Bounding an observable with 2-RDM conditions: 6 electrons in 6 orbitals of the cation [CH2+]C=NC

The cation C₃H₆N⁺ (SMILES [CH2+]C=NC, with its heavy atoms numbered from the left). Bond lengths in Å: C1–C2 1.37; C2–N 1.32; N–C4 1.35. We keep 6 electrons in 6 atom-centred combinations of RHF/6-31G orbitals, and freeze the other 24. They are 1 = sp(N→C4), 2 = sp(C4→N), 3 = sp(N), 4 = p(C1), 5 = p(C2), 6 = p(N).

H = Σ h_pq E_pq + ½ Σ (pq|rs)(E_pq E_rs − δ_qr E_ps), where E_pq = a_p†a_q + b_p†b_q, and a and b annihilate up and down electrons. Our bounds are for this finite model, defined by these rounded integrals, with h_pq = h_qp, (pq|rs) = (qp|rs) = (rs|pq) and all others zero. All energies are in millihartree.
h11 = −3627, h22 = −2459, h33 = −3341, h44 = −1613, h55 = −2180, h66 = −3233, h12 = −583, h13 = −121, h23 = −87, h45 = −129, h46 = 3, h56 = −104
(11|11) = 992, (11|22) = 547, (11|33) = 666, (11|44) = 205, (11|55) = 328, (11|66) = 727, (22|22) = 781, (22|33) = 379, (22|44) = 160, (22|55) = 243, (22|66) = 425, (33|33) = 775, (33|44) = 221, (33|55) = 313, (33|66) = 641, (44|44) = 618, (44|55) = 321, (44|66) = 214, (55|55) = 621, (55|66) = 338, (66|66) = 717
(12|12) = 16, (13|13) = 54, (15|15) = 1, (16|16) = 78, (23|23) = 10, (24|24) = 1, (25|25) = 1, (26|26) = 3, (35|35) = 2, (36|36) = 68, (45|45) = 5, (56|56) = 4
(11|12) = 17, (11|13) = 27, (11|23) = −2, (11|45) = −2, (11|46) = −1, (11|56) = −20, (22|12) = 27, (22|13) = 16, (22|23) = −43, (22|45) = 1, (22|46) = −8, (22|56) = −11, (33|12) = −8, (33|13) = 29, (33|23) = 30, (33|45) = −1, (33|46) = 2, (33|56) = −14, (44|12) = −1, (44|13) = −12, (44|23) = 7, (44|45) = −11, (44|46) = 5, (44|56) = −1, (55|12) = 2, (55|13) = −21, (55|23) = 4, (55|45) = −12, (55|46) = 3, (55|56) = −5, (66|12) = −3, (66|13) = 16, (66|23) = 13, (66|45) = −2, (66|56) = −14
(12|13) = 3, (12|23) = −4, (12|56) = 1, (13|23) = −2, (13|45) = 1, (13|56) = −4, (14|16) = 1, (15|16) = −6, (15|36) = −4, (16|24) = 2, (16|25) = 3, (16|26) = 1, (16|35) = −4, (16|36) = 36, (23|46) = 1, (24|25) = 1, (24|36) = 1, (25|36) = 1, (26|36) = 5, (34|36) = 1, (35|36) = −4

We want two-sided bounds on A = n4, the number of electrons in p(C1), in the lowest singlet. Which conditions matter for it? The variational 2-RDM (two-electron reduced density matrix) lower bound, or bootstrap, is a semidefinite program. Its unknowns are the one- and two-body moments (expectation values), and it minimizes ⟨H⟩ under conditions that the true state meets. The moments that it finds, the minimizer, need not be those of any state. They can be taken real, and averaged over spin rotations and the changes of orbitals' signs that leave H unchanged. We start with the sum rules ⟨N⟩ = 6, ⟨E_pq N⟩ = 6⟨E_pq⟩ and ⟨S²⟩ = 0, and with ⟨O†O⟩ ≥ 0 for every O that removes two electrons (the P condition), adds two (Q) or moves one (G). To bound A, we minimize ⟨A⟩ or ⟨−A⟩ instead, with the ceiling ⟨H⟩ ≤ −12306.60, which is just above the energy of the trial state. At each step we try further conditions, going on to larger ones, up to a limit, if none gains much. We shortlist them by their results, and from that list keep the cheapest that narrows the range at least two thirds as much as the best. Tables also give the gain in the energy bound.

For orbital 1, say, α1 = a1†a1, β1 = b1†b1, α1′ = 1 − α1, n1 = E11, m1 = 2 − n1, q1 = n1 − 1, S1 is its spin, and s1 projects on single occupation. A configuration lists the number of electrons in each orbital. We compare with a trial state, here the lowest singlet eigenvector, at −12306.609. Its main configurations, with their weights rounded down, are 112011 19.7%, 112110 11.9%, 112020 10.9%, 202011 10.1%, 112101 9.3%, 202110 8.2%. Numbers are computed in floating point unless they are called proved. Proved bounds are rounded outwards. Unproved energies and gains can be off by 1 in their last digit, as we round them so that they add up. Working uses the printed numbers, an expectation value given without working uses the unrounded moments, and a 0 may be a small number rounded.

The trial state has ⟨A⟩ = 0.4227. Adding λA to H, made Hermitian, would change its energy by λ⟨A⟩ − ½χλ² to second order, with χ = 1.8 per hartree. So actual states with a small extra energy g can shift ⟨A⟩ by about √(2χg). P, Q and G bound the energy by −12313.345, which is g = 6.745 below the ceiling, and that suggests a range of ±0.1558. Diagonalizing H + λA for all λ shows that actual singlet states within that g shift it by −0.1489 and +0.1599 at most.

Step 1. The range is 0.2925 to 0.5978, a width of 0.3053. We always look at the end that is further from the trial state's value. Here that is the upper end, the minimizer of ⟨−A⟩. We show a few of the moments, rounded, in units of 10⁻⁵. We mostly pick ones that differ a lot from the trial state's, or that A or a test below depends on.
moment | meaning | trial state | minimizer
n4 | electrons in p(C1) | 42275 | 59779
q4 | excess electrons in p(C1) | −57725 | −40221
q5 | excess electrons in p(C2) | −620 | −8493
q6 | excess electrons in p(N) | −40524 | −46927
m3q6 | holes in sp(N) times excess electrons in p(N) | 1013 | 3385
q2q5 | excess electrons in sp(C4→N) times excess electrons in p(C2) | −1644 | 96
E54 | an electron from p(C1) to p(C2) | 62717 | 67941
Against the trial state, the minimizer changes the terms of H that move no electrons by −9.97. Among the others, it saves most on moving an electron from p(C1) to p(C2) (−15.37).

In the first two steps we search separately for broken equations ⟨[H, E_pq]⟩ = 0, and may reserve a numbered test for one of them, even if other kinds of test promise more. To find the other numbered tests, we scan thousands of simple inequalities at the minimizer, and pick a few that it breaks, favouring short ones with a large estimated gain.

(1) An eigenstate's energy doesn't change to first order when p(C1) is rotated into p(C2), so ⟨[H, E54]⟩ = 0. We write out the commutator's largest terms, with the moments as plain numbers, and add the others last.
⟨[H, E54]⟩ = ⟨−342 E54 + 287 E54m4 + 290 E54n5 − 165 E64 − 146 q4 + 124 E54q6 + 123 E54q1 + …⟩ = −342(0.67941) + 287(0.55277) + 290(0.32393) − 165(0.46439) − 146(−0.40221) + 124(−0.44599) + 123(0.1502) + (−23.852) ≈ −58.355, which is impossible.

Erdahl's T1 condition is ⟨O†O + OO†⟩ ≥ 0 for any sum O of products of three annihilators. The three-body terms cancel.
(2) This tests the amplitude for moving an electron from p(C2) to p(N) with the T1 operators u = a3a6b6, v = a3a5b6 and w = a1b1a3, writing (u,v) for ⟨u†v + vu†⟩.
(u,u) = ⟨α3α6β6 + α3′α6′β6′⟩ = ⟨α3′ − α3′α6 − α3′β6 + α6β6⟩ = 2172 − 1920 − 1944 + 2943 = 1251
(v,v) = ⟨α3α5β6 + α3′α5′β6′⟩ = ⟨α3′ − α3′α5 − α3′β6 + α5β6⟩ = 2172 − 607 − 1944 + 13802 = 13423
(w,w) = ⟨α1β1α3 + α1′β1′α3′⟩ = ⟨α3′ + α1β1 − α1α3′ − β1α3′⟩ = 2172 + 32443 − 1281 − 1346 = 31988
(u,v) = ⟨−a6†a5α3′ + a6†a5β6⟩ = −(−4) + 5053 = 5057
(u,w) = ⟨a6†b6†b1a1⟩ = −1450
(v,w) = ⟨a5†b6†b1a1⟩ = 682
For O = 16u − 6v + w, (O,O) = 256(1251) + 36(13423) + 31988 − 192(5057) + 32(−1450) − 12(682) = −190056, which is impossible. The trial state gives 38816.

(3) X = α1 + α2 − α5 takes integer values, so X(X − 1) ≥ 0.
⟨½X(X − 1)⟩ = ⟨α5 + α1α2 − α1α5 − α2α5⟩ = 45753 + 14 − 27627 − 18207 = −67, which is impossible. The trial state gives 84.

T2 is like T1, but for products of a creator followed by two annihilators. Braces limit O to some orbitals. Three sets in braces give the orbitals for each of O's three factors. Doublet or quartet limits O to that spin. We can ask that a few orbitals have a positive reduced density matrix, with only the electron numbers and spins that the other orbitals can complete. Its higher moments are new unknowns, shared with any other condition on those orbitals. A triangle inequality says that the probabilities of an occupation pattern on three spin orbitals and of its opposite have a nonnegative sum. The Brillouin conditions are ⟨[H, E_pq]⟩ = 0, which holds in any eigenstate.
A condition's cost is its number of Lagrange multipliers: one for an equation or inequality, and r(r + 1)/2 for each spin block with r rows, which makes 2034 for P, Q and G.
To search for good orbitals for a type of condition, we estimate the gains of many choices for the end that we look at, solve with up to three of the most promising, and list the best for that end. Other candidates may just take the orbitals of a numbered test. In all we solve with 17 conditions, and list 10.
condition | cost | energy gain | least ⟨A⟩ | greatest ⟨A⟩ | width
(1) alone | 1 | 0.000 | 0.3465 | 0.5442 | 0.1977
(2) alone | 1 | 0.556 | 0.2934 | 0.5889 | 0.2955
Brillouin conditions | 15 | 0.000 | 0.3696 | 0.5247 | 0.1551
T1 on {3}{1,6}{1,5,6} | 42 | 0.668 | 0.2947 | 0.5881 | 0.2934
T2 on {4,5,6}†{5}{4,6} | 99 | 0.900 | 0.2975 | 0.5851 | 0.2876
density matrix of {1,2,5} | 105 | 0.163 | 0.2950 | 0.5960 | 0.3010
density matrix of {4,5,6} | 105 | 2.424 | 0.3093 | 0.5575 | 0.2482
doublet T1 on {3,4,5,6} | 210 | 2.057 | 0.3060 | 0.5639 | 0.2579
T1 on {3,4,5,6} | 220 | 2.159 | 0.3074 | 0.5626 | 0.2552
all triangle inequalities | 440 | 0.098 | 0.2937 | 0.5964 | 0.3027
The Brillouin conditions close 0% of the energy gap, but 49% of the range. We keep (1) alone.

Step 2. We look at the upper end, the minimizer of ⟨−A⟩. The unit is now 10⁻⁴.
moment | meaning | trial state | minimizer
n4 | electrons in p(C1) | 4227 | 5442
q6 | excess electrons in p(N) | −4052 | −4959
S4·S5 | spin correlation of p(C1) and p(C2) | −1719 | −2461
E54 | an electron from p(C1) to p(C2) | 6272 | 6555
E65n6 | an electron from p(C2) to p(N), times electrons in p(N) | 1500 | 904

(4) An eigenstate's energy doesn't change to first order when p(C2) is rotated into p(N), so ⟨[H, E65]⟩ = 0.
⟨[H, E65]⟩ = ⟨−264 E65 + 275 E65m5 + 166.5 q6 + 155 E64 + 399 E65q1 − 107 E65q4 + 371 E65n6 + …⟩ = −264(0.6494) + 275(0.3298) + 166.5(−0.4959) + 155(0.4035) + 399(0.1206) − 107(−0.4044) + 371(0.0904) + (−62.3) ≈ −38.14, which is impossible.

(5) This tests the amplitude for moving an electron from p(C2) to p(N) with the T1 operators u = a3a6b6 and v = a3b5a6.
(u,u) = ⟨α3α6β6 + α3′α6′β6′⟩ = ⟨α3′ − α3′α6 − α3′β6 + α6β6⟩ = 246 − 214 − 218 + 270 = 84
(v,v) = ⟨α3β5α6 + α3′β5′α6′⟩ = ⟨α3′ − α3′β5 − α3′α6 + β5α6⟩ = 246 − 73 − 214 + 1402 = 1361
(u,v) = ⟨b6†b5α3′ − b6†b5α6⟩ = 13 − 452 = −439
For O = 3u + v, (O,O) = 9(84) + 1361 + 6(−439) = −517, which is impossible. The trial state gives 212.

We solve with 13 conditions, and list 8.
condition | cost | energy gain | least ⟨A⟩ | greatest ⟨A⟩ | width
(4) alone | 1 | 0.000 | 0.3677 | 0.5269 | 0.1592
Brillouin conditions | 15 | 0.000 | 0.3696 | 0.5247 | 0.1551
T1 on {3,5,6} | 37 | 0.509 | 0.3468 | 0.5400 | 0.1932
T1 on {3,4,5,6} | 220 | 2.159 | 0.3530 | 0.5186 | 0.1656
T1 on {4,5}{2,5,6}{3,4,5} | 259 | 1.953 | 0.3525 | 0.5225 | 0.1700
density matrices of {1,2,3}, {1,2,6} and {4,5,6} | 315 | 4.791 | 0.3739 | 0.4816 | 0.1077
T2 on {4,5,6}†{1,3}{2,6} | 378 | 1.846 | 0.3528 | 0.5269 | 0.1741
all triangle inequalities | 440 | 0.098 | 0.3471 | 0.5431 | 0.1960
We keep the density matrices of {1,2,3}, {1,2,6} and {4,5,6}.

Step 3. We look at the upper end, the minimizer of ⟨−A⟩. The unit is now 10⁻⁵.
moment | meaning | trial state | minimizer
n4 | electrons in p(C1) | 42275 | 48160
q1 | excess electrons in sp(N→C4) | 18893 | 19789
S4·S5 | spin correlation of p(C1) and p(C2) | −17190 | −20793
S5·S6 | spin correlation of p(C2) and p(N) | −26327 | −22241
E54 | an electron from p(C1) to p(C2) | 62717 | 65032

(6) This tests the amplitude for moving two electrons from sp(N) and p(C2) to sp(C4→N) and p(N) with the T2 operators u = b3†a1a2, v = b1†a1a2 and w = b6†a1a5.
(u,u) = ⟨α1α2β3′ + α1′α2′β3⟩ = ⟨1 − α1 − α2 − β3′ + α1α2 + α1β3′ + α2β3′⟩ = 63
(v,v) = ⟨α1β1′α2 + α1′β1α2′⟩ = ⟨β1 − α1β1 + α1α2 − β1α2⟩ = 65
(w,w) = ⟨α1α5β6′ + α1′α5′β6⟩ = ⟨β6 + α1α5 − α1β6 − α5β6⟩ = 26895
(u,v) = ⟨b1†b3 − b1†b3α1 − b1†b3α2⟩ = −24
(u,w) = ⟨−a2†b6†b3a5⟩ = −1146
(v,w) = ⟨−a2†b6†b1a5⟩ = −641
For O = 17u + 13v + w, (O,O) = 289(63) + 169(65) + 26895 + 442(−24) + 34(−1146) + 26(−641) = −10151, which is impossible. The trial state gives 21547.

We solve with 13 conditions, and list 8.
condition | cost | energy gain | least ⟨A⟩ | greatest ⟨A⟩ | width
(6) with any coefficients | 6 | 0.018 | 0.3741 | 0.4812 | 0.1071
Brillouin conditions | 15 | 0.042 | 0.3884 | 0.4687 | 0.0803
T2 on {1,3,6}†{1}{2,5} | 99 | 0.018 | 0.3741 | 0.4812 | 0.1071
density matrix of {1,2,5} | 105 | 0.019 | 0.3741 | 0.4813 | 0.1072
quartet T1 | 210 | 0.394 | 0.3786 | 0.4749 | 0.0963
T1 on {1,2,3,6} | 220 | 0.183 | 0.3757 | 0.4784 | 0.1027
all triangle inequalities | 440 | 0.000 | 0.3739 | 0.4816 | 0.1077
T2 on {1,2,3,5,6}†{1,2}{2,6} | 750 | 0.213 | 0.3766 | 0.4782 | 0.1016
We keep the Brillouin conditions.

Step 4. We look at the upper end, the minimizer of ⟨−A⟩. The unit is now 10⁻⁴.
moment | meaning | trial state | minimizer
n4 | electrons in p(C1) | 4227 | 4687
s4 | p(C1) singly occupied | 3970 | 4523
q1q6 | excess electrons in sp(N→C4) times excess electrons in p(N) | −1072 | −1166
E63² | a pair from sp(N) to p(N) | −942 | −1183
E23n2 | an electron from sp(N) to sp(C4→N), times electrons in sp(C4→N) | 127 | 139

(7) This tests the amplitude for moving an electron from sp(N) to sp(C4→N) with the T2 operators u = b2†a1a2, v = b3†a1a2 and w = b6†a1a6.
(u,u) = ⟨α1α2β2′ + α1′α2′β2⟩ = ⟨β2 + α1α2 − α1β2 − α2β2⟩ = 6
(v,v) = ⟨α1α2β3′ + α1′α2′β3⟩ = ⟨1 − α1 − α2 − β3′ + α1α2 + α1β3′ + α2β3′⟩ = 7
(w,w) = ⟨α1α6β6′ + α1′α6′β6⟩ = ⟨β6 + α1α6 − α1β6 − α6β6⟩ = 2569
(u,v) = ⟨b2†b3 − b2†b3α1 − b2†b3α2⟩ = −2
(u,w) = ⟨−a2†b6†b2a6⟩ = −80
(v,w) = ⟨−a2†b6†b3a6⟩ = −100
For O = 14u + 14v + w, (O,O) = 196(6) + 196(7) + 2569 + 392(−2) + 28(−80) + 28(−100) = −707, which is impossible. The trial state gives 1831.

(8) This tests the amplitude for moving an electron from sp(N) to sp(C4→N) with the T1 operators u = a1a2b6, v = a1a3b6 and w = a1b3a6.
(u,u) = ⟨α1α2β6 + α1′α2′β6′⟩ = ⟨1 − α1 − α2 − β6 + α1α2 + α1β6 + α2β6⟩ = 6
(v,v) = ⟨α1α3β6 + α1′α3′β6′⟩ = ⟨α3′ − α1α3′ + α1β6 − α3′β6⟩ = 1537
(w,w) = ⟨α1β3α6 + α1′β3′α6′⟩ = ⟨β3′ − α1β3′ + α1α6 − β3′α6⟩ = 1616
(u,v) = ⟨−a2†a3 + a2†a3α1 + a2†a3β6⟩ = 73
(u,w) = ⟨−a2†b6†b3a6⟩ = −100
(v,w) = ⟨−a3†b6†b3a6⟩ = −2
For O = 20u − v + w, (O,O) = 400(6) + 1537 + 1616 − 40(73) + 40(−100) − 2(−2) = −1363, which is impossible. The trial state gives 3222.

The stability condition is ⟨[O†, [H, O]]⟩ ≥ 0 for every combination O of the E_pq, which keeps N and S and so can't lower the energy.
We solve with 12 conditions, and list 9.
condition | cost | energy gain | least ⟨A⟩ | greatest ⟨A⟩ | width
(7) alone | 1 | 0.021 | 0.3886 | 0.4684 | 0.0798
(7) with any coefficients | 6 | 0.027 | 0.3886 | 0.4684 | 0.0798
quartet T1 | 210 | 0.377 | 0.3918 | 0.4633 | 0.0715
T1 on {1,2,3,6} | 220 | 0.160 | 0.3895 | 0.4666 | 0.0771
density matrices of {1,2,4}, {1,2,5}, {1,3,4} and {1,3,5} | 420 | 0.014 | 0.3885 | 0.4683 | 0.0798
all triangle inequalities | 440 | 0.000 | 0.3884 | 0.4687 | 0.0803
stability condition | 666 | 0.000 | 0.3884 | 0.4687 | 0.0803
density matrix of {1,2,3,6} | 860 | 1.236 | 0.4025 | 0.4504 | 0.0479
T1 on {1,2}{2,3,6}{1,3,4,5,6} | 925 | 0.621 | 0.3943 | 0.4593 | 0.0650
We keep the density matrix of {1,2,3,6}.

T2′ extends T2 by letting each of its two squares add its own single annihilators, on any of the same orbitals, to O.
For comparison, we add whole conditions to P, Q and G in place of ours.
condition | cost | energy gap | width | width with the Brillouin conditions too
all of T1 | 2695 | 1.233 | 0.1335 | 0.0631
all of T2′ | 30201 | 0.037 | 0.0258 | 0.0120

For the conditions that we kept, the Lagrange multipliers write A and −A as constants plus terms with nonnegative expectation values (sum-of-squares certificates, too long to print). Rounding them and the trial state, checking in exact arithmetic and rounding the result outwards proves 0.4024 ≤ ⟨A⟩ ≤ 0.4505.